Proving Temple's hypothesis for ¹A₁, ³T₂ and ¹T₂ in two electrons on charges 1/2, 1, 1, 1 and 1 (centred tetrahedron, R = 2 bohr)

Two electrons move in the continuum around fixed point charges: X(2), X(3), X(4) and X(5) form a regular tetrahedron, at a distance R from X(1) at its centre, where R = 2. In atomic units Ĥ = h₁ + h₂ + 1/r₁₂, with h = −∇²/2 − (1/2)/r_X(1) − 1/r_X(2) − 1/r_X(3) − 1/r_X(4) − 1/r_X(5). Energies omit the Coulomb energy among the centres, 4·(1/2)/2 + 6·1/3.266 ≈ 2.837. The point group is Td, with X(1) at (0, 0, 0) and X(2) at (1.15, 1.15, 1.15) and the others placed by symmetry. In each of the sectors ¹A₁ (totally symmetric), ³T₂ (transforming like z) and ¹T₂, the levels are E₀ ≤ E₁ ≤ …, with each multiplet counted once. How much repulsion must a bound on E₁ keep for Temple's inequality to bound E₀?

Bounds are rounded outwards (lower ones and ρ down, upper ones up). Gaps and widths come from the printed numbers, and the gaps are rounded up.

For a normalized ψ of K symmetrized correlated Gaussians, λ = ⟨Ĥ⟩ is an upper bound and r = (Ĥ − λ)ψ is the residual. If λ < ρ ≤ E₁, then (Ĥ − E₀)(Ĥ − ρ) ≥ 0, which gives Temple's E₀ ≥ λ − ‖r‖²/(ρ − λ). Even with half its kinetic energy, h is certified to stay above −2.5. So with T the electrons' kinetic energy and any s > 0, Ĥ + c ≥ (T + s)/2 for c = 5 + s/2. Dividing the product by Ĥ + c discounts the residual's short wavelengths, and gives the weighted bound E₀ ≥ λ − μ(ρ + c)/(ρ − λ) for a certified μ ≥ 2⟨r|(T + s)⁻¹|r⟩. Both norms are rounded up far enough to cover the rounding of λ.

The states of h below −0.52 are counted by the eigenvalues above 1 of its Birman–Schwinger kernel. Expanding that in 1425 Sturmians, with a bound on the rest, shows that eigenvalue number 27 is at most 0.949, so there are only 26: 4×a₁ + 5×t₂ + 2×e + t₁. Gaussian orbitals |i⟩ approximate those, and a₁ + t₂ + e more, marked °, allow for correlation. Bounds on their residuals prove h ≥ Σ eᵢ|i⟩⟨i| − 0.52(1 − P), where P projects on all 32. These are the main ones used below, with their radius about the centre of charge, their mean inverse distance from each kind of centre (which shows where they sit) and their e:

orbital | √⟨r²⟩ | ⟨1/r_X(1)⟩ | ⟨1/r_X(2)⟩ | e
1a₁ | 1.74 | 0.82 | 0.51 | −2.0014
1t₂ | 2.30 | 0.51 | 0.53 | −1.5613
2a₁ | 2.96 | 0.66 | 0.40 | −1.1018
2t₂ | 2.96 | 0.40 | 0.38 | −1.0116
3t₂ | 4.4 | 0.30 | 0.27 | −0.7697
3a₁ | 4.1 | 0.33 | 0.34 | −0.7401
4a₁ | 5.3 | 0.30 | 0.23 | −0.6086
5t₂ | 5.6 | 0.23 | 0.22 | −0.5681
6t₂° | 4.2 | 0.45 | 0.42 | −0.3113

Without repulsion a configuration has its bare energy, the sum of its e. A state with an electron outside P is only known to lie above −2.0014 − 0.52 = −2.5214, a ceiling on every bound from these orbitals. Bazley's projection restores part of the repulsion: by Cauchy–Schwarz, 1/r₁₂ is at least the operator that is (Q r₁₂ Q)⁻¹ on a set Q of configurations and 0 elsewhere, so that replacement lowers every level. A bound is set either by an eigenvalue of the matrix inside Q or by something left outside. Q starts from the lowest two configurations. Each later step adds the lowest one outside if that holds the bound down, and otherwise the one that gains most at that step. The first few give a certificate: with their bare energies D on a diagonal and a rounded matrix M ≥ Q r₁₂ Q, completing squares in D + M⁻¹ − x leaves as many negative ones as there are eigenvalues below x. That is done with the exact M⁻¹ and shown rounded, without terms under 0.0005, and rounding M and x can leave it a little below the table's row for the same configurations. The conclusions use each table's last row, and not these short certificates. Each table also shows how far below λ the two bounds on E₀ fall with that ρ, rounded up.

¹A₁ has 5·6/2 (a₁⊗a₁) + 6·7/2 (t₂⊗t₂) + 3·4/2 (e⊗e) + 1·2/2 (t₁⊗t₁) = 43 configurations. With K = 64 (86 s), λ = −3.5057573, ‖r‖² = 0.0172, s = 1, c = 5.5 and μ = 9.27×10⁻⁶.

added to Q | its bare energy | ρ set by | ρ | ρ − λ | Temple gap | weighted gap
nothing |  | (1t₂)² | −3.123 | 0.3827573 | 0.0450 | 0.0000576
(1a₁)² | −2.0014 − 2.0014 = −4.0028 | (1t₂)² | −3.123 | 0.3827573 | 0.0450 | 0.0000576
(1t₂)² | −1.5613 − 1.5613 = −3.1226 | 1a₁ 2a₁ | −3.104 | 0.4017573 | 0.0429 | 0.0000553
1a₁ 2a₁ | −2.0014 − 1.1018 = −3.1032 | Q's matrix | −2.762 | 0.7437573 | 0.0232 | 0.0000342
1t₂ 3t₂ | −1.5613 − 0.7697 = −2.3310 | Q's matrix | −2.751 | 0.7547573 | 0.0228 | 0.0000338
(2a₁)² | −1.1018 − 1.1018 = −2.2036 | Q's matrix | −2.744 | 0.7617573 | 0.0226 | 0.0000336
1a₁ 4a₁ | −2.0014 − 0.6086 = −2.6100 | 1a₁ 3a₁ | −2.742 | 0.7637573 | 0.0226 | 0.0000335
all 43 |  | Q's matrix | −2.727 | 0.7787573 | 0.0221 | 0.0000331

Dropping the repulsion already gives ρ > λ. For the first three, with x = −2.764:

rows of M | rows of M⁻¹, to four decimals | diagonal of D + M⁻¹ − x
2.27  −0.62  −0.65 | 0.4932  0.1035  0.0851 | −0.7456
−0.62  2.47  0.59 | 0.1035  0.4462  −0.0643 | 0.0876
−0.65  0.59  3.05 | 0.0851  −0.0643  0.3584 | 0.0192

The quadratic form is about −0.746(v₁ − 0.139v₂ − 0.114v₃)² + 0.102(v₂ − 0.515v₃)² + 0.0019v₃². Outside Q nothing is below 1a₁ 3a₁ at −2.7415, so E₁ ≥ −2.764, against the table's −2.762.

³T₂ has 5·6 (a₁⊗t₂) + 6·5/2 (t₂⊗t₂) + 6·3 (t₂⊗e) + 6·1 (t₂⊗t₁) + 3·1 (e⊗t₁) = 72 configurations. With K = 128 (110 s), λ = −3.2072275, ‖r‖² = 0.0103, s = 1, c = 5.5 and μ = 5.03×10⁻⁶.

added to Q | its bare energy | ρ set by | ρ | ρ − λ | Temple gap | weighted gap
nothing |  | 1a₁ 2t₂ | −3.013 | 0.1942275 | 0.0531 | 0.0000645
1a₁ 1t₂ | −2.0014 − 1.5613 = −3.5627 | 1a₁ 2t₂ | −3.013 | 0.1942275 | 0.0531 | 0.0000645
1a₁ 2t₂ | −2.0014 − 1.0116 = −3.0130 | 1a₁ 3t₂ | −2.772 | 0.4352275 | 0.0237 | 0.0000316
1a₁ 3t₂ | −2.0014 − 0.7697 = −2.7711 | Q's matrix | −2.706 | 0.5012275 | 0.0206 | 0.0000281
1a₁ 5t₂ | −2.0014 − 0.5681 = −2.5695 | Q's matrix | −2.704 | 0.5032275 | 0.0205 | 0.0000280
2a₁ 2t₂ | −1.1018 − 1.0116 = −2.1134 | Q's matrix | −2.701 | 0.5062275 | 0.0204 | 0.0000279
1a₁ 6t₂° | −2.0014 − 0.3113 = −2.3127 | Q's matrix | −2.700 | 0.5072275 | 0.0204 | 0.0000278
all 72 |  | Q's matrix | −2.692 | 0.5152275 | 0.0200 | 0.0000275

Dropping the repulsion already gives ρ > λ. For the first three, with x = −2.707:

rows of M | rows of M⁻¹, to four decimals | diagonal of D + M⁻¹ − x
3.05  −0.03  −0.42 | 0.3321  0.0013  0.0309 | −0.5236
−0.03  3.26  0.18 | 0.0013  0.3074  −0.0122 | 0.0014
−0.42  0.18  4.50 | 0.0309  −0.0122  0.2256 | 0.1615

The quadratic form is about −0.524(v₁ − 0.003v₂ − 0.059v₃)² + 0.163(v₃ − 0.074v₂)² + 0.0005v₂². Outside Q nothing is below 1t₂ 2a₁ at −2.6631, so E₁ ≥ −2.707, against the table's −2.706.

¹T₂ has 5·6 (a₁⊗t₂) + 6·7/2 (t₂⊗t₂) + 6·3 (t₂⊗e) + 6·1 (t₂⊗t₁) + 3·1 (e⊗t₁) + 1·2/2 (t₁⊗t₁) = 79 configurations. With K = 128 (110 s), λ = −3.093495, ‖r‖² = 0.0161, s = 1, c = 5.5 and μ = 1.32×10⁻⁵.

added to Q | its bare energy | ρ set by | ρ | ρ − λ | Temple gap | weighted gap
nothing |  | (1t₂)² | −3.123 | −0.029505 | no bound | no bound
1a₁ 1t₂ | −2.0014 − 1.5613 = −3.5627 | (1t₂)² | −3.123 | −0.029505 | no bound | no bound
(1t₂)² | −1.5613 − 1.5613 = −3.1226 | 1a₁ 2t₂ | −3.013 | 0.080495 | 0.201 | 0.000408
1a₁ 2t₂ | −2.0014 − 1.0116 = −3.0130 | 1a₁ 3t₂ | −2.772 | 0.321495 | 0.0501 | 0.000113
1a₁ 3t₂ | −2.0014 − 0.7697 = −2.7711 | Q's matrix | −2.755 | 0.338495 | 0.0476 | 0.000108
1t₂ 3t₂ | −1.5613 − 0.7697 = −2.3310 | Q's matrix | −2.751 | 0.342495 | 0.0471 | 0.000106
1t₂ 2t₂ | −1.5613 − 1.0116 = −2.5729 | Q's matrix | −2.748 | 0.345495 | 0.0466 | 0.000106
all 79 |  | Q's matrix | −2.736 | 0.357495 | 0.0451 | 0.000103

In this order it takes two configurations to lift ρ above λ. For the first three, with x = −2.756:

rows of M | rows of M⁻¹, to four decimals | diagonal of D + M⁻¹ − x
2.33  −0.59  0.11 | 0.4537  0.0970  −0.0001 | −0.3530
−0.59  2.76  −0.51 | 0.0970  0.3942  0.0602 | 0.0276
0.11  −0.51  3.16 | −0.0001  0.0602  0.3262 | 0.0692

The quadratic form is about −0.353(v₁ − 0.275v₂)² + 0.0692(v₃ + 0.870v₂)² + 0.0018v₂². Outside Q nothing is below 1a₁ 3t₂ at −2.7711, so E₁ ≥ −2.7711.

Below, E₀ is enclosed by λ and the smallest gap. Separate Ritz calculations bound E₁ from above. The width of E₀'s enclosure is given relative to the ionization energy (the ion's ground energy, from a separate trial function, less this level's upper bound: −2.001 + 3.505 = 1.504 for ¹A₁, −2.001 + 3.207 = 1.206 for ³T₂, −2.001 + 3.093 = 1.092 for ¹T₂).

sector | leading configurations of E₀ → E₁ (uncertified) | E₀ | width | E₁ | E₁ − E₀
¹A₁ | (1a₁)² (93%) → 1a₁ 2a₁ (73%) | [−3.5057904, −3.5057573] | 0.0022% | [−2.727, −2.684] | [0.778, 0.822]
³T₂ | 1a₁ 1t₂ (98%) → 1a₁ 2t₂ (95%) | [−3.2072550, −3.2072275] | 0.0023% | [−2.692, −2.683] | [0.515, 0.525]
¹T₂ | 1a₁ 1t₂ (87%) → 1a₁ 2t₂ (50%) | [−3.093598, −3.093495] | 0.0094% | [−2.736, −2.719] | [0.357, 0.375]

The second Ritz value of ψ's Gaussians, −2.668 in ¹A₁, −2.641 in ³T₂ and −2.693 in ¹T₂, is above E₁ and would be a false ρ. The lowest triplet is ³T₂, as the same methods give ³T₁ ≥ −2.8043, ³A₁ ≥ −2.7795, ³E ≥ −2.6200 and at least −2.5214 in every other sector.